A gap from dropping squares of the density: 6 electrons in 5 orbitals of [CH₃CH₂···H···H]⁻ with H1 1.79 Å from C2 and 0.82 Å from H9

The reacting complex [CH₃CH₂···H···H]⁻, with H1 1.79 Å from C2 and 0.82 Å from H9, in a straight line. Bond lengths in Å: C2–H4 1.09. We keep 6 electrons in 5 localized RHF/6-31G* orbitals, and freeze the other 14. Filled in the mean field: 1 = σ(C2–H4), 2 = sp(C2), 3 = σ(H1–H9). Empty: 4 = σ*(C2–H4), 5 = σ*(H1–H9).
H = Σ h_pq E_pq + ½ Σ (pq|rs) (E_pq E_rs − δ_qr E_ps), where E_pq = a†_p↑ a_q↑ + a†_p↓ a_q↓. It is defined by these rounded integrals, in millihartree, with h_pq = h_qp and (pq|rs) = (qp|rs) = (rs|pq). Any others are small, and are set to zero.
h11 = −2237, h22 = −2006, h33 = −1850, h44 = −1410, h55 = −1324, h12 = −139, h13 = 2, h14 = −197, h15 = 36, h23 = −141, h24 = −54, h25 = 84, h34 = −1, h35 = −187, h45 = 23
(11|11) = 676, (11|22) = 411, (11|33) = 194, (11|44) = 627, (11|55) = 257, (22|22) = 558, (22|33) = 292, (22|44) = 440, (22|55) = 385, (33|33) = 615, (33|44) = 199, (33|55) = 568, (44|44) = 634, (44|55) = 270, (55|55) = 609
(12|12) = 24, (14|14) = 152, (15|15) = 5, (23|23) = 14, (24|24) = 28, (25|25) = 68, (35|35) = 142, (45|45) = 7
(11|12) = 13, (11|13) = 2, (11|14) = −9, (11|15) = −3, (11|23) = 3, (11|24) = 30, (11|25) = −79, (11|34) = −2, (11|35) = 38, (11|45) = −4, (22|12) = 29, (22|13) = −2, (22|14) = 94, (22|15) = −12, (22|23) = 21, (22|24) = 7, (22|25) = −76, (22|35) = 70, (22|45) = −2, (33|12) = 11, (33|13) = −6, (33|14) = 19, (33|15) = −7, (33|23) = 8, (33|25) = 90, (33|34) = 4, (33|35) = −19, (33|45) = −4, (44|12) = 10, (44|13) = 1, (44|14) = 9, (44|15) = −3, (44|23) = 3, (44|24) = 20, (44|25) = −90, (44|34) = −1, (44|35) = 41, (55|12) = 16, (55|13) = −6, (55|14) = 43, (55|15) = −10, (55|23) = 26, (55|24) = 1, (55|25) = 69, (55|34) = 3, (55|35) = 51, (55|45) = −3
(12|13) = −2, (12|14) = 11, (12|15) = −11, (12|23) = 2, (12|24) = 20, (12|25) = −4, (12|34) = −1, (12|35) = 4, (12|45) = −10, (13|14) = −1, (13|15) = 1, (13|23) = −1, (13|24) = −1, (13|25) = −1, (13|35) = −1, (13|45) = 1, (14|15) = −3, (14|24) = −6, (14|25) = −32, (14|34) = 1, (14|35) = 10, (14|45) = 2, (15|23) = −1, (15|24) = −9, (15|34) = 1, (15|35) = −3, (15|45) = 5, (23|25) = 9, (23|35) = 40, (24|25) = −2, (24|34) = −2, (24|35) = 1, (24|45) = −12, (25|34) = 1, (25|35) = 3, (25|45) = −1, (34|35) = −1, (34|45) = 1, (35|45) = 1

The aim is a proved window on the lowest singlet level, with a gap that comes from an operator below H whose levels can be written down. The exact low levels and their states were computed first, by diagonalization. No proof relies on them, but they were used to pose the problem, and help to choose where to start, which bounds to try or keep and when to stop. A ket such as |2u2d0⟩ is the normalized, spin-adapted configuration with those occupations n1, n2, …, where u and d are single electrons that raise and lower the running spin by ½ (Condon–Shortley phases, creators in orbital order). Numbers are shown rounded, so 0.00 need not be exactly zero, and bounds are rounded outwards. Any number whose inputs aren't all shown comes from unrounded values, and a list of the lowest or largest may stop within a tie.

Setting up
E₁ ≤ E₂ ≤ … are the levels of H on the 50 singlet configurations of 6 electrons.
Measure energies from ⟨22200|H|22200⟩ = 2h11 + 2h22 + 2h33 + (11|11) + (22|22) + (33|33) + 4(11|22) + 4(11|33) + 4(22|33) − 2(12|12) − 2(23|23) = −2·2237 − 2·2006 − 2·1850 + 676 + 558 + 615 + 4·411 + 4·194 + 4·292 − 2·24 − 2·14 = −6825. The mean field of |22200⟩, F_pq = h_pq + Σ_r n_r [(pq|rr) − ½(pr|rq)], has F11 = −375, F22 = −80, F33 = −277, F44 = 942, F55 = 881, F12 = −74, F13 = −8, F23 = −104 and F45 = 9, with the rest at most 2 in size.
The lowest diagonal energies:
  |22200⟩ at 0
  ⟨2u2d0|H|2u2d0⟩ = F44 − F22 − (22|44) + 2(24|24) = 942 + 80 − 440 + 2·28 = 638 (sp(C2) → σ*(C2–H4))
  ⟨2u20d|H|2u20d⟩ = F55 − F22 − (22|55) + 2(25|25) = 881 + 80 − 385 + 2·68 = 712 (sp(C2) → σ*(H1–H9))
  ⟨22u0d|H|22u0d⟩ = F55 − F33 − (33|55) + 2(35|35) = 881 + 277 − 568 + 2·142 = 874 (σ(H1–H9) → σ*(H1–H9))

A trial state for E₁
Let ψ be the normalized lowest state in a trial space of selected configurations, with the mean μ (an upper bound), the residual r = (H − μ)ψ and the variance σ² = |r|². Select |22200⟩. Then μ = 0.0 and σ² = 52500. Adding a configuration f, with residual r and Δ = H_ff − μ, should lower μ by the second-order gain √(Δ²/4 + r²) − Δ/2 ≈ r²/Δ. Each addition cancels its share of σ², but brings new residuals.
Candidates to add:
  |22002⟩ (σ(H1–H9)² → σ*(H1–H9)²): r = 142, Δ = 1552, gain 13, share 38%
  |20202⟩ (sp(C2)² → σ*(H1–H9)²): r = 68, Δ = 1685, gain 2.7, share 9%
  |ud2ud⟩: r = 41, Δ = 1407.5, gain 1.2, share 3%
  |02220⟩ (σ(C2–H4)² → σ*(C2–H4)²): r = 152, Δ = 1740, gain 13, share 44%
Add |22002⟩ and |02220⟩, the best two of these for μ. Then μ = −25.86 and σ² = 9340. If the first level is E and the second is at least β > μ, then ⟨(H − E)(H − β)⟩ ≥ 0 gives Temple's bound E ≥ μ − σ²/(β − μ), whose last term is the loss.

Dropping every square
For any occupations ν, put ρ_pp = n_p − ν_p and, for p < q, ρ_pq = E_pq + E_qp. With a and b running over these pairs, H = c + Σ u_a ρ_a + W, where W = ½ Σ (a|b) ρ_a ρ_b and u_pq = h_pq + Σ_r [ν_r (pq|rr) − ½(pr|rq)]. Any part of W with a positive definite matrix is a sum of squares and can be dropped, as in Onsager's argument.
Take ν from |22200⟩, so that u_pq = F_pq + ½ Σ_r (ν_r − 1)(pr|rq):
  u11 = −375 + ½(676 + 24 − 152 − 5) = −103.5
  u22 = −80 + ½(24 + 558 + 14 − 28 − 68) = 170
  u33 = −277 + ½(14 + 615 − 142) = −33.5
  u44 = 942 + ½(152 + 28 − 634 − 7) = 711.5
  u55 = 881 + ½(5 + 68 + 142 − 7 − 609) = 680.5
  u12 = −74 + ½(13 + 29 − 1 + 6) = −50.5
  u25 = 1 + ½(−11 − 76 + 40 + 12 − 69) = −51
  u35 = 0 + ½(1 + 9 − 19 − 1 − 51) = −30.5
  u13 = −8, u14 = −1.5, u23 = −91, u24 = 1.5, u34 = 1.5, u45 = 7.5
There W has the mean ½ Σ (pq|pq)⟨ρ_pq²⟩ = 152 + 5 + 28 + 68 + 142 = 395, so c = −395. The rounded matrix (a|b) is positive definite, by an exact check, once 1 is added to each (pq|pq) with p < q. As ρ_pq² ≤ 4, this shows that W ≥ −½·1·4·10 = −20. That leaves the one-electron operator −481 + Σ u_pq E_pq. Rotating the orbitals to diagonalize u turns its diagonal into −122.5, 208.2, −58.5, 713.5 and 684.3. The lowest fillings in this sector:
  22200, one singlet: −481 − 2·122.45 + 2·208.2 − 2·58.5 = −426.5
  21201, one singlet: −426.5 − 208.2 + 684.3 = 49.6
  21210, one singlet: −426.5 − 208.2 + 713.5 = 78.8
So E₁ ≥ −427 and E₂ ≥ 49. With β = 49, E₁ ≥ −25.86 − 9340/74.9 = −151.

Keeping the Coulomb terms
For a diagonal bound, keep back C = ½κ Σ (pp|qq) ρ_pp ρ_qq − ½η Σ ρ_pp² from W, and borrow ½ε ρ_pq² for each p < q, with ε large enough that the rest is positive definite given Σ ρ_pp = 0. Since ρ_pq is at most m = 2 − |n_p + n_q − 2| in size, H is at least the diagonal B = c + Σ u_pp ρ_pp + C − Σ |u_pq| m − ½ε Σ m². Scan 21 pairs of κ and η. With β for level 2 of B, these rows have the best pair and some others:
  κ = 0 and η = 0: ε = 1, β = −182.5
  κ = 0.5 and η = 0: ε = 47, β = −497
  κ = 0.8 and η = 0: ε = 264, β = −3119
  κ = 1 and η = 5: ε = 6688.5, β = −93036.5
  κ = 1 and η = 10: ε = 3309, β = −45733.5
  κ = 1 and η = 20: ε = 1619.5, β = −22100.5
  κ = 1 and η = 40: ε = 775.5, β = −10324.5
With κ = 0 and η = 0, an exact check allows ε = 1, and B is lowest in this sector for these occupations:
  22200, one singlet: −395 + 0 + 0 − 172 − 12 = −579
  21201, one singlet: −395 + 510.5 + 0 − 289 − 9 = −182.5
  21210, one singlet: −395 + 541.5 + 0 − 267 − 9 = −129.5
So E₁ ≥ −579 and E₂ ≥ −183. With β = −183, which isn't above μ, there's no bound yet.

Giving the squares back to the lowest configurations
On |22200⟩, |2u20d⟩, |2u2d0⟩, |22u0d⟩, |22ud0⟩, |u22d0⟩ and |20202⟩, B is −579, −182.5, −129.5, 84, 96, 176 and 208, whereas H_ff is 0, 712, 638, 874, 1020, 994 and 1685. On the rest, B ≥ 224. Of six such sets of lowest configurations that were tried, this one best combines a wide gap with a small matrix.
Let i and j run over a model space, and on the span of the other configurations let H be at least a diagonal matrix with entries b_f > e. Completing the square in their amplitudes folds them into the effective Hamiltonian M_ij = H_ij − Σ_f H_if H_fj/(b_f − e) (Löwdin's partitioning). As H − e has no more negative eigenvalues than M − e, and M falls as e rises, level k is at least the lesser of e and M's k-th eigenvalue.
Fold into |22200⟩, |2u20d⟩, |2u2d0⟩, |22u0d⟩, |22ud0⟩, |u22d0⟩ and |20202⟩, with b_f = B_f and e = 215. This e is a round value near the best one, which was found numerically. The largest terms:
  |22002⟩: couplings 142, −57, 0, 99, 1.4, 0, 14; H_ff = 1552, b_f − e = 526
  |2uudd⟩: couplings 0, 2.4, 26, −4.9, −156, 6.1, 1.7; H_ff = 1486, b_f − e = 205.5
  |2udud⟩: couplings −2, −2.8, 26, −1.4, 163, 2.1, −1; H_ff = 1290, b_f − e = 205.5
  |2ud02⟩: couplings −4.2, 28, −1, 60, 1, 0, −107; H_ff = 1338, b_f − e = 262.5
  |u220d⟩: couplings 0, 58, −8, 8, 1, 7, 5.7; H_ff = 1009, b_f − e = 10
  |ud220⟩: couplings 8.5, −2, 105, 0, −1, 19, 0; H_ff = 1454, b_f − e = 407.5
  |02220⟩: couplings 152, 0, −16, 0, 1.4, 25, 0; H_ff = 1740, b_f − e = 710
Then:
  M11 = 0 − 142²/526 − 152²/710 − 28²/99 − … = −89
  M22 = 712 − 58²/10 − 152²/1219.5 − 47²/346.5 − … = 328
  M33 = 638 − 105²/407.5 − 142²/1067.5 − 25²/49 − … = 557
  M44 = 874 − 99²/526 − 152²/1401 − 60²/262.5 − … = 814
  M23 = 7 + 58·8/10 + 17·21/99 − 5·25/49 + … = 56
M's lower triangle:
  |22200⟩: −89
  |2u20d⟩: 11, 328
  |2u2d0⟩: −2, 56, 557
  |22u0d⟩: −27, 42, 10, 814
  |22ud0⟩: 1, −0.5, 97, 7.5, 754.4
  |u22d0⟩: 0.1, −90, 61, 9, 11, 954
  |20202⟩: 53, 170, 5, 4, 3, 5, 1568
Its lowest eigenvalues are −92, 275, 526, 786 and 822. So E₂ ≥ 215. With β = 215, E₁ ≥ −25.86 − 9340/241 = −64.7.
Keeping squares within bonds was also tried, and gives β = −53 (computed), so it isn't used.

Improving the trial state for E₁
Candidates to add:
  |20220⟩: r = 0.992·28 − 0.085·24 = 26, Δ = 1558, gain 0.43, share 7%
  |20202⟩: r = 0.992·68 − 0.089·14 = 66.2, Δ = 1711, gain 2.6, share 47%
  |u2udd⟩: r = −0.992·15.59 + 0.089·17.3 + 0.0854·17.3 = −12.4, Δ = 1755, gain 0.088, share 2%
  |ud220⟩: r = 0.992·8.5 + 0.085·86 = 16, Δ = 1480, gain 0.17, share 3%
  |uu2dd⟩ (σ(C2–H4) sp(C2) → σ*(C2–H4) σ*(H1–H9)): r = 0.992·40 − 0.085·55 = 35, Δ = 1624, gain 0.75, share 13%
  |ud2ud⟩: r = 0.992·41 − 0.085·12 = 40, Δ = 1433, gain 1.1, share 17%
  |02022⟩: r = −0.089·152 − 0.085·142 = −26, Δ = 3346, gain 0.20, share 7%
Add all but |u2udd⟩ and |ud220⟩, the best five of these for the window. Then μ = −30.6 and σ² = 1250. So E₁ ≥ −30.62 − 1250/246 = −35.8.

Result
So E₁ lies in [−35.8, −30.6], a window of 5.2. Diagonalization gives E₁ = −31.34 and E₂ = 567 (computed).
Temple's loss with each β, for the states with σ² = 9340 and 1250:
  no squares kept, β = 49: 120 and 16
  Coulomb terms, β = −183: no bound
  folding, β = 215: 39 and 5.1
  the exact E₂, β = 567: 16 and 2.1

A second case: 6 electrons in 5 orbitals of [CH₃CH₂···H···H]⁻ with H1 1.79 Å from C2 and 0.82 Å from H9

The reacting complex [CH₃CH₂···H···H]⁻, with H1 1.79 Å from C2 and 0.82 Å from H9, in a straight line. Bond lengths in Å: C2–C3 1.52; C2–H4 1.09. We keep 6 electrons in 5 localized RHF/6-31G* orbitals, and freeze the other 14. Filled in the mean field: 1 = σ(C2–C3), 2 = σ(C2–H4), 3 = σ(H1–H9). Empty: 4 = σ*(C2–C3), 5 = σ*(C2–H4).
Now H has these integrals:
h11 = −2263, h22 = −2192, h33 = −1663, h44 = −1388, h55 = −1361, h12 = −143, h13 = −7, h14 = −192, h15 = −42, h23 = −7, h24 = −51, h25 = −191, h34 = −3, h35 = −4, h45 = −32
(11|11) = 691, (11|22) = 383, (11|33) = 192, (11|44) = 623, (11|55) = 410, (22|22) = 676, (22|33) = 194, (22|44) = 409, (22|55) = 627, (33|33) = 615, (33|44) = 197, (33|55) = 199, (44|44) = 618, (44|55) = 442, (55|55) = 634
(12|12) = 13, (14|14) = 146, (15|15) = 18, (24|24) = 20, (25|25) = 152, (45|45) = 25
(11|12) = 16, (11|13) = 2, (11|14) = −9, (11|15) = 2, (11|23) = 2, (11|24) = 33, (11|25) = 88, (11|34) = −1, (11|35) = 1, (11|45) = 9, (22|12) = 20, (22|13) = 2, (22|14) = 88, (22|15) = 30, (22|23) = 2, (22|24) = 5, (22|25) = −9, (22|34) = 1, (22|35) = −2, (22|45) = 14, (33|12) = −2, (33|13) = −5, (33|14) = 20, (33|15) = −4, (33|23) = −6, (33|24) = −5, (33|25) = 19, (33|34) = 3, (33|35) = 4, (33|45) = −7, (44|12) = 12, (44|13) = 1, (44|14) = 16, (44|23) = 1, (44|24) = 24, (44|25) = 102, (44|34) = −1, (44|35) = 1, (44|45) = 1, (55|12) = 14, (55|13) = 1, (55|14) = 103, (55|15) = 20, (55|23) = 1, (55|24) = 2, (55|25) = 9, (55|34) = 1, (55|35) = −1, (55|45) = 4
(12|13) = 1, (12|14) = 10, (12|15) = 13, (12|23) = 1, (12|24) = 13, (12|25) = 10, (12|45) = 14, (13|14) = −1, (13|15) = 1, (13|24) = 1, (13|45) = 1, (14|15) = 6, (14|24) = −3, (14|25) = 39, (14|34) = 1, (14|45) = −6, (15|24) = 12, (15|25) = −3, (15|45) = 19, (23|24) = 1, (23|25) = −1, (23|45) = 1, (24|25) = 8, (24|45) = 18, (25|35) = 1, (25|45) = −7

The aim is a proved window on the lowest singlet level, with a gap that comes from an operator below H whose levels can be written down. Again the exact levels and states were used to pose the problem, and help to choose where to start, which bounds to try or keep and when to stop.

Setting up
E₁ ≤ E₂ ≤ … are the levels of H on the 50 singlet configurations of 6 electrons.
Measure energies from ⟨22200|H|22200⟩ = 2h11 + 2h22 + 2h33 + (11|11) + (22|22) + (33|33) + 4(11|22) + 4(11|33) + 4(22|33) − 2(12|12) = −2·2263 − 2·2192 − 2·1663 + 691 + 676 + 615 + 4·383 + 4·192 + 4·194 − 2·13 = −7204. The mean field of |22200⟩ has F11 = −435, F22 = −375, F33 = −276, F44 = 904, F55 = 941, F12 = −111, F23 = −8 and F45 = −14, with the rest at most 7 in size.
The lowest diagonal energies:
  |22200⟩ at 0
  ⟨2u2d0|H|2u2d0⟩ = F44 − F22 − (22|44) + 2(24|24) = 904 + 375 − 409 + 2·20 = 910 (σ(C2–H4) → σ*(C2–C3))
  ⟨22ud0|H|22ud0⟩ = F44 − F33 − (33|44) = 904 + 276 − 197 = 983 (σ(H1–H9) → σ*(C2–C3))
  |2u20d⟩ at 993, |u220d⟩ at 1002, |u22d0⟩ at 1008

A trial state for E₁
Select |22200⟩. Then μ = 0.0 and σ² = 50200.
Candidates to add:
  |20202⟩ (σ(C2–H4)² → σ*(C2–H4)²): r = 152, Δ = 1738, gain 13, share 46%
  |uu2dd⟩: r = −47, Δ = 1877, gain 1.2, share 4%
  |ud2ud⟩: r = −51, Δ = 1617, gain 1.6, share 5%
  |02220⟩ (σ(C2–C3)² → σ*(C2–C3)²): r = 146, Δ = 1787, gain 12, share 42%
Add |20202⟩ and |02220⟩, the best two of these for μ. Then μ = −24.87 and σ² = 5650.

Dropping every square
Take ν from |22200⟩, so that u_pq = F_pq + ½ Σ_r (ν_r − 1)(pr|rq):
  u11 = −435 + ½(691 + 13 − 146 − 18) = −165
  u22 = −375 + ½(13 + 676 − 20 − 152) = −116.5
  u33 = −276 + ½(615) = 31.5
  u44 = 904 + ½(146 + 20 − 618 − 25) = 665.5
  u55 = 941 + ½(18 + 152 − 25 − 634) = 696.5
  u12 = −111 + ½(16 + 20 + 3 + 3) = −90
  u13 = −8.5, u14 = −13.5, u15 = 1, u23 = −10, u24 = −1, u25 = −10.5, u34 = 2, u35 = 0.5, u45 = −9.5
There W has the mean ½ Σ (pq|pq)⟨ρ_pq²⟩ = 146 + 18 + 20 + 152 = 336, so c = −336. The rounded matrix (a|b) is positive definite, by an exact check, once 1 is added to each (pq|pq) with p < q. As ρ_pq² ≤ 4, this shows that W ≥ −½·1·4·10 = −20. That leaves the one-electron operator 144 + Σ u_pq E_pq. Rotating the orbitals to diagonalize u turns its diagonal into −234.8, −47.8, 32.2, 663.0 and 699.3. The lowest fillings in this sector:
  22200, one singlet: 144 − 2·234.75 − 2·47.8 + 2·32.2 = −356.7
  22110, one singlet: −356.7 − 32.2 + 663.0 = 274.1
  22101, one singlet: −356.7 − 32.2 + 699.3 = 310.4
So E₁ ≥ −357 and E₂ ≥ 274. With β = 274, E₁ ≥ −24.87 − 5650/299 = −43.8.

Keeping squares within bonds
To keep more, split the orbitals into pieces, and keep back from W some squares within single pieces. Borrow ½ε ρ_pq² for each pair across pieces, with ε the least whole number that makes the rest positive definite given Σ ρ_pp = 0. For such a pair u ρ_pq − ½ε ρ_pq² ≥ −(|u| + ε) m, where m can be n_p + n_q, 2 or 4 − n_p − n_q, and we take these for ν_p + ν_q below, at and above 2. What remains is a sum of independent pieces, whose levels add.
The pieces are (1,4), (2,5) and orbital 3. With nothing kept, ε = 1 and level 2 is β = 249, with three electrons in (1,4) and one electron in orbital 3. Each round scans a grid of multiples for each square, and a grid of changes to all of them at once. Each row is the best of one scan.
Changing these multiples of squares, with any others as they were (a negative one is borrowed):
  35(ρ14 + 0.1(ρ44 − ρ11))²: ε = 1, β = 285
  30(ρ25 + 0.1(ρ55 − ρ22))²: ε = 1, β = 307
  50(ρ11 + ρ44)²: ε = 1, β = 280
  −25(ρ22 + ρ55)²: ε = 1, β = 249
  75ρ33²: ε = 1, β = 316
  15(ρ14 + 0.1(ρ44 − ρ11))², 15(ρ25 + 0.1(ρ55 − ρ22))², 25(ρ11 + ρ44)², 25(ρ22 + ρ55)² and 25ρ33²: ε = 1, β = 344
Keep 15(ρ14 + 0.1(ρ44 − ρ11))², 15(ρ25 + 0.1(ρ55 − ρ22))², 25(ρ11 + ρ44)², 25(ρ22 + ρ55)² and 25ρ33². Level 2 then has three electrons in (1,4) and one electron in orbital 3.
Changing these multiples of squares:
  10(ρ14 + 0.1(ρ44 − ρ11))²: ε = 1, β = 339
  10(ρ25 + 0.1(ρ55 − ρ22))²: ε = 1, β = 335
  10(ρ11 + ρ44)²: ε = 1, β = 329
  0(ρ22 + ρ55)²: ε = 1, β = 344
  100ρ33²: ε = 1, β = 397
  25(ρ14 + 0.1(ρ44 − ρ11))², 25(ρ25 + 0.1(ρ55 − ρ22))², 0(ρ11 + ρ44)², 0(ρ22 + ρ55)² and 0ρ33²: ε = 2, β = 312
Keep 100ρ33². Level 2 then has three electrons in (1,4) and one electron in (2,5). Another round finds nothing worth keeping.
Keeping 15(ρ14 + 0.1(ρ44 − ρ11))² + 15(ρ25 + 0.1(ρ55 − ρ22))² + 25(ρ11 + ρ44)² + 25(ρ22 + ρ55)² + 100ρ33², an exact check allows ε = 1. The pairs across pieces take c to −353 and the u_pp to −64.5, −14.5, 52, 655 and 686. Each piece's levels, for 0, 1, 2, … electrons:
  (1,4): 230; 105, 825; singlets 29, 780, 1472 and triplet 720; 695, 1416; 1411
  (2,5): 130; 55, 756; singlets 29, 761, 1434 and triplet 701; 726, 1428; 1473
  orbital 3: 296; 48; 0
The lowest sums that can be a singlet:
  nothing excited: −353 + 29.1 + 29.2 + 0 = −294.7
  three electrons in (1,4) and one electron in (2,5): −353 + 695.1 + 54.6 + 0 = 396.7
  three electrons in (1,4) and one electron in orbital 3: −353 + 695.1 + 29.2 + 48 = 419.3
So E₁ ≥ −295 and E₂ ≥ 396. With β = 396, E₁ ≥ −24.87 − 5650/421 = −38.3.
Keeping the Coulomb terms was also tried, and gives β = 304 in the best try (computed), so it isn't used. Treating the lowest few configurations exactly was also tried, and gives β = 773 in the best try (computed), but the simpler bounds above are kept.

Improving the trial state for E₁
Candidates to add:
  |20220⟩: r = 0.993·20 − 0.086·25 − 0.080·13 = 16.7, Δ = 2281, gain 0.12, share 5%
  |202ud⟩: r = 0.993·11 + 0.086·42 = 15, Δ = 1863, gain 0.12, share 4%
  |ud220⟩: r = 0.080·141 + 0.993·4.2 = 15.5, Δ = 1759, gain 0.14, share 4%
  |uu2dd⟩ (σ(C2–C3) σ(C2–H4) → σ*(C2–C3) σ*(C2–H4)): r = −0.9931·46.765 + 0.08563·67.55 + 0.080·67.55 = −35.25, Δ = 1902, gain 0.65, share 22%
  |ud2ud⟩: r = −0.993·51 + 0.086·11 + 0.080·11 = −49, Δ = 1642, gain 1.5, share 42%
  |ud202⟩: r = 0.086·141 + 0.993·4.2 = 16, Δ = 1843, gain 0.14, share 5%
  |00222⟩ (σ(C2–C3)² σ(C2–H4)² → σ*(C2–C3)² σ*(C2–H4)²): r = −0.086·146 − 0.080·152 = −25, Δ = 3574, gain 0.17, share 11%
Add all but |202ud⟩ and |ud202⟩, the best five of these for the window. Then μ = −27.23 and σ² = 741. So E₁ ≥ −27.23 − 741/423 = −28.99. Choosing by gain gives μ = −27.20, σ² = 899, E₁ ≥ −29.33. Choosing by share gives μ = −27.22, σ² = 781, E₁ ≥ −29.07.

Result
So E₁ lies in [−28.99, −27.23], a window of 1.76. Diagonalization gives E₁ = −27.611 and E₂ = 806 (computed).
Temple's loss with each β, for the states with σ² = 5650 and 741:
  no squares kept, β = 274: 19 and 2.5
  squares within bonds, β = 396: 13 and 1.75
  the exact E₂, β = 806: 6.8 and 0.89